Contact wells on a network of wires

(a) A network has the vertices A, B, C, wires of lengths AB = 1 and AC = 2, and one infinite lead at A. A continuous ψ on it has the energy ∫ψ′² − Σgᵢψ(i)², with g = (−1, 1/2, 2) at the vertices. Enclose the lowest energy E₀.
(b) As in (a), with g = (−1, 2, 2).

Bounds are rounded outwards (lower ones down, upper ones up). Gaps and percentages come from the rounded numbers as printed.

(a) At fixed values v on the wells, the least ∫(ψ′² + κ²ψ²) is κv·Mv. A stretch of length L adds coth κL to M's diagonal at both ends and −1/sinh κL between them, and a half-line adds 1. So E₀ ≥ −κ² exactly when κM − diag g ≥ 0, and as no off-diagonal entry is positive it is enough that κ(Mv)ᵢ ≥ gᵢvᵢ for one positive v. Rational e^κ makes M rational.

κ = ln 8 gives (coth, 1/sinh) = (65/63, 16/63) for L = 1 and (4097/4095, 128/4095) for L = 2. With v = (1, 1, 1),
  (1607/585) ln 8 ≥ −1, as (Mv)₁ = 4139/1365 − 16/63 − 128/4095 = 1607/585
  (7/9) ln 8 ≥ 1/2, as (Mv)₂ = −16/63 + 65/63 = 7/9
  (63/65) ln 8 ≥ 2, as (Mv)₃ = −128/4095 + 4097/4095 = 63/65
so E₀ ≥ −ln²8 > −4.33.

κ = ln 7 gives (coth, 1/sinh) = (25/24, 7/24) for L = 1 and (1201/1200, 49/1200) for L = 2. Then v = (0, 0, 1) has Mv = (−49/1200, 0, 1201/1200), and κv·Mv = (1201/1200) ln 7 < 2 = Σgv². So E₀ ≤ −ln²7 < −3.78.

So −4.33 ≤ E₀ ≤ −3.78, a gap of 14% of |E₀|. Numerically (uncertified) E₀ ≈ −3.998. On the same scale the lower bound misses it by 8.3%, and the upper by 5.5%.

(b) κ = ln 12 gives (coth, 1/sinh) = (145/143, 24/143) for L = 1 and (20737/20735, 288/20735) for L = 2. With v = (1, 1, 1),
  (5339/1885) ln 12 ≥ −1, as (Mv)₁ = 62497/20735 − 24/143 − 288/20735 = 5339/1885
  (11/13) ln 12 ≥ 2, as (Mv)₂ = −24/143 + 145/143 = 11/13
  (143/145) ln 12 ≥ 2, as (Mv)₃ = −288/20735 + 20737/20735 = 143/145
so E₀ ≥ −ln²12 > −6.18.

κ = ln 8 gives (coth, 1/sinh) = (65/63, 16/63) for L = 1 and (4097/4095, 128/4095) for L = 2. With v = (1, 4, 18),
  (5953/4095) ln 8 ≥ −1, as (Mv)₁ = 4139/1365 − 64/63 − 256/455 = 5953/4095
  (244/63) ln 8 ≥ 8, as (Mv)₂ = −16/63 + 260/63 = 244/63
  (73618/4095) ln 8 ≥ 36, as (Mv)₃ = −128/4095 + 8194/455 = 73618/4095
so E₀ ≥ −ln²8 > −4.33.

κ = ln 7 gives (coth, 1/sinh) = (25/24, 7/24) for L = 1 and (1201/1200, 49/1200) for L = 2. Then v = (0, 0, 1) has Mv = (−49/1200, 0, 1201/1200), and κv·Mv = (1201/1200) ln 7 < 2 = Σgv². So E₀ ≤ −ln²7 < −3.78.

So −4.33 ≤ E₀ ≤ −3.78, a gap of 14% of |E₀|. Numerically (uncertified) E₀ ≈ −4.002. On the same scale the lower bounds −6.18 and −4.33 miss it by 54% and 8.2%, and the upper by 5.5%.